N-representability conditions beyond T1 and T2: 7 electrons in 6 orbitals of CuF(CO)⁺ with its Cu–C bond stretched to 1.95 Å

CuF(CO)⁺, linear at the metal, with its Cu–C bond stretched from 1.75 to 1.95 Å. It lies along z. Bond lengths in Å: C–O 1.15. We keep 7 electrons in 6 atom-centred combinations of ROHF/def2-SVP orbitals of the doublet, and freeze the other 44. They are 1 = sp(C), 2 = px(C), 3 = px(O), 4 = py(C), 5 = py(O), 6 = dz²(Cu).

H = Σ h_pq E_pq + ½ Σ (pq|rs)(E_pq E_rs − δ_qr E_ps), where E_pq = a_p†a_q + b_p†b_q, and a and b annihilate up and down electrons. Our bounds are for this finite model, defined by these rounded integrals, with h_pq = h_qp, (pq|rs) = (qp|rs) = (rs|pq) and all others zero. All energies are in millihartree.
h11 = −3438, h22 = −3251, h33 = −3539, h44 = −3251, h55 = −3539, h66 = −2557, h16 = −110, h23 = −156, h45 = −156
(11|11) = 644, (11|22) = 553, (11|33) = 306, (11|44) = 553, (11|55) = 306, (11|66) = 346, (22|22) = 646, (22|33) = 392, (22|44) = 579, (22|55) = 382, (22|66) = 262, (33|33) = 849, (33|44) = 382, (33|55) = 763, (33|66) = 169, (44|44) = 646, (44|55) = 392, (44|66) = 262, (55|55) = 849, (55|66) = 169, (66|66) = 1028
(12|12) = 78, (13|13) = 2, (14|14) = 78, (15|15) = 2, (16|16) = 4, (23|23) = 7, (24|24) = 34, (25|25) = 1, (34|34) = 1, (35|35) = 43, (45|45) = 7
(11|16) = 22, (11|23) = −13, (11|45) = −13, (22|16) = 11, (22|45) = −1, (33|16) = 2, (33|23) = −10, (33|45) = −8, (44|16) = 11, (44|23) = −1, (55|16) = 2, (55|23) = −8, (55|45) = −10, (66|16) = 1, (66|23) = −6, (66|45) = −6
(12|13) = −9, (12|26) = −1, (14|15) = −9, (14|46) = −1, (16|23) = −1, (16|45) = −1, (23|45) = 4, (24|35) = 5, (25|34) = 1, (25|35) = −1, (34|35) = −1

We want a narrow window on the energy E of the lowest doublet. What should we reach for if even the three-index conditions T1 and T2 aren't enough? The variational 2-RDM (two-electron reduced density matrix) lower bound, or bootstrap, is a semidefinite program. Its unknowns are the one- and two-body moments (expectation values), and it minimizes ⟨H⟩ under conditions that the true state meets. The moments that it finds, the minimizer, need not be those of any state. They can be taken real, and averaged over spin rotations and the changes of orbitals' signs that leave H unchanged. For an open shell, averaging over rotations makes the program smaller but the bound weaker. We start with the sum rules ⟨N⟩ = 7, ⟨E_pq N⟩ = 7⟨E_pq⟩ and ⟨S²⟩ = ¾, and with ⟨O†O⟩ ≥ 0 for every O that removes two electrons (the P condition), adds two (Q) or moves one (G). Once we have added the three-index conditions, we set a target for the gap. At each step we try several further conditions, and keep the cheapest that meets the target, or else the cheapest that gains at least nine tenths as much as the best.

For orbital 1, say, α1 = a1†a1, β1 = b1†b1, α1′ = 1 − α1, n1 = E11, m1 = 2 − n1, q1 = n1 − 1, S1 is its spin, and z1 and s1 project on zero and single occupation. A configuration lists the number of electrons in each orbital. The upper bound comes from a trial state, here the lowest doublet eigenvector, at −15403.659. Its main configurations, with their weights rounded down, are 202111 26.7%, 211021 26.7%, 211111 23.8%, 202021 10.4%, 202201 3.8%, 220021 3.8%. Numbers are computed in floating point unless they are called proved. Proved bounds are rounded outwards. Unproved energies and gains can be off by 1 in their last digit, as we round them so that they add up. Working uses the printed numbers, an expectation value given without working uses the unrounded moments, and a 0 may be a small number rounded.

P, Q and G give −15409.887, which leaves a gap of 6.228. We show a few of the moments, rounded, in units of 10⁻⁴. We mostly pick ones that differ a lot from the trial state's, or that a test below depends on.
moment | meaning | trial state | minimizer
m1q6 | holes in sp(C) times excess electrons in dz²(Cu) | 140 | 260
S2·S4 | spin correlation of px(C) and py(C) | 159 | 253
S2·S5 | spin correlation of px(C) and py(O) | −175 | −281
S3·S4 | spin correlation of px(O) and py(C) | −175 | −281
E21² | a pair from sp(C) to px(C) | −650 | −878
E41² | a pair from sp(C) to py(C) | −650 | −878
E61n6 | an electron from sp(C) to dz²(Cu), times electrons in dz²(Cu) | 1169 | 1269
Against the trial state, the minimizer changes the terms of H that move no electrons by −6.55. Among the others, it saves most on moving a pair from sp(C) to px(C) (−1.78), then a pair from sp(C) to py(C) (−1.78), then an electron from sp(C) to dz²(Cu) (−1.40).

Erdahl's T1 condition is ⟨O†O + OO†⟩ ≥ 0 for any sum O of products of three annihilators. The three-body terms cancel. T2 is like T1, but for products of a creator followed by two annihilators. The negative eigenvalues of the whole T1 matrix, over spin orbitals, add up to −1229 in those units, with most weight on products of the orbitals 124 (11%), 166 (7%), 233 (5%) and 455 (5%). Those of T2 add up to −7277, led by 1†35 (4%), 3†14 (3%), 5†12 (3%) and 1†23 (3%).

To find the numbered tests, we scan thousands of simple inequalities at the minimizer, and pick a few that it breaks, favouring short ones with a large estimated gain.

(1) An odd number of electrons in px(C), px(O), py(C) and py(O) leaves a net spin. With Y = q2 + q3 + q4 + q5 − 1 and T = S2 + S3 + S4 + S5, Y + 2Tz is odd, so its square is at least 1, and averaging over rotations gives 3Y² + 4T² ≥ 3.
⟨Y²⟩ = ⟨5 − 2 q2 − 2 q3 − 2 q4 − 2 q5 − s2 − s3 − s4 − s5 + 2 q2q3 + 2 q2q4 + 2 q2q5 + 2 q3q4 + 2 q3q5 + 2 q4q5⟩ = 50000 − 2(−3540) − 2(3626) − 2(−3540) − 2(3626) − 5403 − 5434 − 5403 − 5434 + 2(−4541) + 2(263) + 2(−246) + 2(−246) + 2(257) + 2(−4541) = 9874
⟨T²⟩ = ⟨¾ s2 + ¾ s3 + ¾ s4 + ¾ s5 + 2 S2·S3 + 2 S2·S4 + 2 S2·S5 + 2 S3·S4 + 2 S3·S5 + 2 S4·S5⟩ = ¾(5403) + ¾(5434) + ¾(5403) + ¾(5434) + 2(−4029) + 2(253) + 2(−281) + 2(−281) + 2(243) + 2(−4029) = 7.5
⟨3Y² + 4T² − 3⟩ = 3(9874) + 4(7.5) − 30000 = −348, which is impossible. The trial state gives 7.3.

(2) This tests the amplitude for moving an electron from sp(C) to dz²(Cu) with the T1 operators u = a1a6b6 and v = a1b1a6, writing (u,v) for ⟨u†v + vu†⟩.
(u,u) = ⟨α1α6β6 + α1′α6′β6′⟩ = ⟨½ + ½ q6 − ½ s6 − ½ m1q6⟩ = 5000 + ½(186) − ½(9813) − ½(260) = 56.5
(v,v) = ⟨α1β1α6 + α1′β1′α6′⟩ = ⟨½ − ½ m1 + ½ q6 + z1 − ½ m1q6⟩ = 5000 − ½(358) + ½(186) + 96 − ½(260) = 4880
(u,v) = ⟨b6†b1α1′ − b6†b1α6⟩ = ⟨−½ E61n6 + ½ E61m1⟩ = −½(1269) + ½(19) = −625
For O = 8u + v, (O,O) = 64(56.5) + 4880 + 16(−625) = −1504, which is impossible. The trial state gives 97.

T2′ extends T2 by letting each of its two squares add its own single annihilators, on any of the same orbitals, to O.
Adding all of T1, which costs 2695, leaves 3.008. Adding all of T2′ as well, which costs 30201, leaves 0.711.

Step 1. Together they give −15404.370, which leaves a gap of 0.711. We set a target of 0.04.
moment | meaning | trial state | minimizer
S2·S6 | spin correlation of px(C) and dz²(Cu) | 11 | 44
S3·S6 | spin correlation of px(O) and dz²(Cu) | −11 | −45
S5·S6 | spin correlation of py(O) and dz²(Cu) | −11 | −45
E61 | an electron from sp(C) to dz²(Cu) | 1173 | 1179
E21² | a pair from sp(C) to px(C) | −650 | −657
Against the trial state, the minimizer changes the terms of H that move no electrons by −1.54. Among the others, it saves most on moving an electron from sp(C) to dz²(Cu) (−0.08), then a pair from sp(C) to px(C) (−0.05), then a pair from sp(C) to py(C) (−0.05).

We can ask that a few orbitals have a positive reduced density matrix, with only the electron numbers and spins that the other orbitals can complete. Its higher moments are new unknowns, shared with any other condition on those orbitals. Three-positivity is ⟨O†O⟩ ≥ 0 for every O with terms of degree one and three, with the three-body moments as new unknowns.
A condition's cost is its number of Lagrange multipliers: one for an equation or inequality, and r(r + 1)/2 for each spin block with r rows, which makes 2034 for P, Q and G. Its least eigenvalue is that of its matrix at the current minimizer, in the moments' units, with a row for each distinct product of operators. Its gain is the rise in the bound when we add it and solve again. A density matrix has a row for each allowed state. Higher moments are chosen to make the least eigenvalue as large as possible, even where kept conditions share them.
To search for good orbitals for a type and size of condition, we find its least eigenvalue on up to 20 sets, and try those where it is lowest.
condition | cost | least eigenvalue | gain
density matrix of {2,3,5} | 104 | −0.83 | 0.337
density matrix of {1,2,3,5} | 846 | −0.31 | 0.387
density matrix of {1,3,4,5} | 846 | −0.31 | 0.387
density matrix of {2,3,4,5} | 846 | −0.40 | 0.642
density matrices of all triples | 2080 | −1.0 | 0.599
three-positivity on {2,3,4,5} | 5732 | −8.1 | 0.626
three-positivity on {1,2,3,4,5} | 21330 | −8.4 | 0.662
three-positivity on {2,3,4,5,6} | 21330 | −8.1 | 0.639
We keep the density matrix of {2,3,4,5}, and the gap falls to 0.069.

Step 2. The unit is now 10⁻⁵.
moment | meaning | trial state | minimizer
S2·S6 | spin correlation of px(C) and dz²(Cu) | 109 | 219
S3·S6 | spin correlation of px(O) and dz²(Cu) | −110 | −220
S5·S6 | spin correlation of py(O) and dz²(Cu) | −110 | −220
E61 | an electron from sp(C) to dz²(Cu) | 11726 | 11817
E21² | a pair from sp(C) to px(C) | −6501 | −6527

The Brillouin conditions are ⟨[H, E_pq]⟩ = 0, which holds in any eigenstate.
condition | cost | least eigenvalue | gain
Brillouin conditions | 15 | – | 0.000
density matrix of {1,2,6} | 104 | −0.01 | 0.000
density matrix of {1,2,3,6} | 846 | −0.11 | 0.004
density matrix of {1,3,4,5} | 846 | −0.07 | 0.018
density matrix of {1,4,5,6} | 846 | −0.11 | 0.004
three-positivity on {1,2,4,6} | 5732 | −0.13 | 0.001
three-positivity on {1,2,3,4,5} | 21330 | −2.0 | 0.034
three-positivity on {1,2,3,4,6} | 21330 | −1.3 | 0.033
We keep three-positivity on {1,2,3,4,5}, and the gap falls to 0.035.

These two additions cost 22176, and meet the target. Leaving out each addition in turn would lose 0.014 and 0.034. With our additions but without T2′, the gap would be 0.157. For the member of the multiplet with Sz = S, which S₊ annihilates, instead of the average over rotations, P, Q, G, T1 and T2′ alone would leave 0.663.

For the conditions that we kept, the Lagrange multipliers write H as a constant plus terms with nonnegative expectation values (a sum-of-squares certificate, too long to print). Rounding them and the trial state, checking in exact arithmetic and rounding the result outwards proves −15403.694 ≤ E ≤ −15403.658.
Evaluating the certificate in the trial state shows where the remaining gap is, rounded so as to add up: 0.001 in Q, 0.004 in all of T1, 0.022 in all of T2′ and 0.008 in three-positivity on {1,2,3,4,5}. The other conditions have under 0.001 each.